Order of two Bloch levels at Γ in a hexagonal lattice with space group P3̄

A particle in the infinite continuum has H = −∇² + V, with

V = −0.4 C₁ − 0.1 C₂ − 0.1 C₃
C₁ = cos z
C₂ = cos(x + z) + cos(y − z) + cos(x − y − z)
C₃ = cos(2x − y − z) + cos(x − 2y + z) + cos(x + y + z)

The coordinates are the phases bᵢ·r of the cell's reciprocal basis, so ∇² = ∂x² + ∂x∂y + ∂y² + 0.25∂z², with energies in units of ħ²b₁²/2m. Reciprocal vectors G = (h, j, l) have integer entries, and |G|² = h² + hj + j² + 0.25l².

At Bloch vector k = (0, 0, 0), sector A is odd under (x, y, z) → (y, −x + y, −z). Sector B is even under (y, −x + y, −z). Bound their lowest levels, E_A and E_B, and Δ = E_B − E_A.

Bounds are rounded outwards (lower ones down, upper ones up). Percentages, and bounds on Δ for this V, come from the printed numbers.

Term by term, V ≥ v = −(0.4×1 + 0.1×3 + 0.1×3) = −1.

Sector A has symmetrized waves of kinetic energy 0.25, 1, 1, …, of which eleven are needed.

function | kinetic energy t | mean square
f₁ = sin z | 0.25 | 1/2
f₂ = sin x − sin y − sin(x − y) | 1 | 3/2
f₃ = sin 2z | 1 | 1/2
f₄ = sin(x − z) − sin(y + z) − sin(x − y + z) | 1.25 | 3/2
f₅ = sin(x + 2z) − sin(y − 2z) − sin(x − y − 2z) | 2 | 3/2
f₆ = sin 3z | 2.25 | 1/2
f₇ = sin(2x − y) − sin(x − 2y) − sin(x + y) | 3 | 3/2
f₈ = sin(2x − y + z) − sin(x − 2y − z) − sin(x + y − z) | 3.25 | 3/2
f₉ = sin(x + 3z) − sin(y − 3z) − sin(x − y − 3z) | 3.25 | 3/2
f₁₀ = sin(2x − y − 2z) − sin(x − 2y + 2z) − sin(x + y + 2z) | 4 | 3/2
f₁₁ = sin(2x − y − 3z) − sin(x − 2y + 3z) − sin(x + y + 3z) | 5.25 | 3/2

C₁f₁ = (1/2) f₃
C₂f₁ = −(1/2) f₂ + (1/2) f₅
C₃f₁ = (1/2) f₇ − (1/2) f₁₀
Vf₁ = 0.05 f₂ − 0.2 f₃ − 0.05 f₅ − 0.05 f₇ + 0.05 f₁₀
C₁f₃ = (1/2) f₁ + (1/2) f₆
C₂f₃ = −(1/2) f₄ + (1/2) f₉
C₃f₃ = (1/2) f₈ − (1/2) f₁₁
Vf₃ = −0.2 f₁ + 0.05 f₄ − 0.2 f₆ − 0.05 f₈ − 0.05 f₉ + 0.05 f₁₁

So f₁ has energy θ = 0.25, and squared couplings (after normalization) w₂ = 0.05²×3 = 0.0075, w₃ = 0.2² = 0.04, w₅ = 0.05²×3 = 0.0075, w₇ = 0.05²×3 = 0.0075 and w₁₀ = 0.05²×3 = 0.0075. Orthogonal to f₁ and f₃, H ≥ t + v ≥ 1 − 1 = 0. So E = −0.033 is a lower bound if the Schur complement of H − E on f₁ and f₃ is nonnegative. Each other function lowers that by at most the product of its couplings over t + v − E, which leaves 1/2 × [[a, b], [b, c]], with
a = 0.283 − 0.0075/0.033 − 0.0075/1.033 − 0.0075/2.033 − 0.0075/3.033 ≥ 0.0423
c = 1.033 − 0.0075/0.283 − 0.04/1.283 − 0.015/2.283 − 0.0075/4.283 ≥ 0.9669
b = −0.2
As a > 0 and ac ≥ b², E_A ≥ −0.033. From above, f₁ + u f₃ has energy (0.25 − 0.4 u + u²)/(1 + u²), and u = 0.25 gives E_A ≤ 0.200.

Sector B starts at t = 0, 0.25, 1, …, of which nine are needed.

function | t | mean square
g₁ = 1 | 0 | 1
g₂ = cos z | 0.25 | 1/2
g₃ = cos x + cos y + cos(x − y) | 1 | 3/2
g₄ = cos 2z | 1 | 1/2
g₅ = cos(x + z) + cos(y − z) + cos(x − y − z) | 1.25 | 3/2
g₆ = cos(x + 2z) + cos(y − 2z) + cos(x − y − 2z) | 2 | 3/2
g₇ = cos(2x − y) + cos(x − 2y) + cos(x + y) | 3 | 3/2
g₈ = cos(2x − y − z) + cos(x − 2y + z) + cos(x + y + z) | 3.25 | 3/2
g₉ = cos(2x − y − 2z) + cos(x − 2y + 2z) + cos(x + y + 2z) | 4 | 3/2

C₁g₁ = g₂
C₂g₁ = g₅
C₃g₁ = g₈
Vg₁ = −0.4 g₂ − 0.1 g₅ − 0.1 g₈
C₁g₂ = (1/2) g₁ + (1/2) g₄
C₂g₂ = (1/2) g₃ + (1/2) g₆
C₃g₂ = (1/2) g₇ + (1/2) g₉
Vg₂ = −0.2 g₁ − 0.05 g₃ − 0.2 g₄ − 0.05 g₆ − 0.05 g₇ − 0.05 g₉

Here θ = 0, and w₂ = 0.4²/2 = 0.08, w₅ = 0.1²×(3/2) = 0.015 and w₈ = 0.1²×(3/2) = 0.015. Keeping g₁ and g₂, with E = −0.273 below 1 − 1:
a = 0.273 − 0.015/0.523 − 0.015/2.523 ≥ 0.2383
c = 0.2615 − 0.02375/0.273 − 0.00375/1.273 − 0.00375/2.273 − 0.00375/3.273 ≥ 0.1687
b = −0.2
As a > 0 and ac ≥ b², E_B ≥ −0.273. From above, g₁ + u g₂ has energy (−0.4 u + 0.125 u²)/(1 + 0.5 u²), and u = 0.92 gives E_B ≤ −0.184.

So far −0.473 ≤ Δ ≤ −0.151, which already puts B lower. Now let P project on a sector's n functions of least kinetic energy, listed above or not. Ritz's upper bound ignores the rest. Schur's lower bound keeps the couplings to them, but lowers V to −1 among them. Aronszajn's lowers W = V + 1 ≥ 0 to WP(PWP)⁻¹PW, and also bounds the second level, which Temple's inequality needs.

sector | n | Ritz (upper) | Schur | Aronszajn | Temple | (upper − best lower)/splitting | time
A | 1 | 0.25 | −0.13 | −0.10 | no bound | 89% | 5 ms
A | 3 | 0.192 | 0.120 | 0.153 | −0.352 | 9.9% | 5 ms
A | 7 | 0.1859 | 0.1760 | 0.1764 | 0.1547 | 2.4% | 5 ms
A | 17 | 0.17961 | 0.17939 | 0.17939 | 0.17813 | 0.056% | 6 ms
A | 38 | 0.1794345 | 0.1794293 | 0.1794293 | 0.1793682 | 0.0013% | 9 ms
B | 1 | 0.00 | −0.85 | −0.78 | no bound | 198% | 5 ms
B | 4 | −0.196 | −0.238 | −0.229 | −0.274 | 8.4% | 4 ms
B | 9 | −0.2082 | −0.2153 | −0.2151 | −0.2388 | 1.8% | 5 ms
B | 20 | −0.213686 | −0.213762 | −0.213760 | −0.214345 | 0.019% | 7 ms
B | 45 | −0.2137482 | −0.2137517 | −0.2137517 | −0.2138000 | 0.00089% | 11 ms

Hence −0.3931862 ≤ Δ ≤ −0.3931775, and B is lower. Among all the levels at this k (uncertified), E_A is band 2 and E_B is band 1.

First-order perturbation theory gives Δ = −0.25. Second order gives 0.25 − 0.0475/0.75 − 0.0075/1.75 − 0.0075/2.75 − 0.0075/3.75 ≈ 0.17765 for A, which is provably too low, by about 0.45% of |Δ|. For B it gives 0 − 0.08/0.25 − 0.015/1.25 − 0.015/3.25 ≈ −0.33662, which is provably too low, by about 31% of |Δ|.

With λV in place of V, the two unrounded second-order sums predict Δ ≈ −0.25 − 0.2643 λ².

λ | predicted | certified Δ
−1 | −0.514 | [−0.394, −0.393]
0.25 | −0.267 | [−0.266, −0.265]
0.5 | −0.316 | [−0.302, −0.301]
1 | −0.514 | [−0.394, −0.393]
2 | −1.31 | [−0.575, −0.574]
4 | −4.48 | [−0.967, −0.966]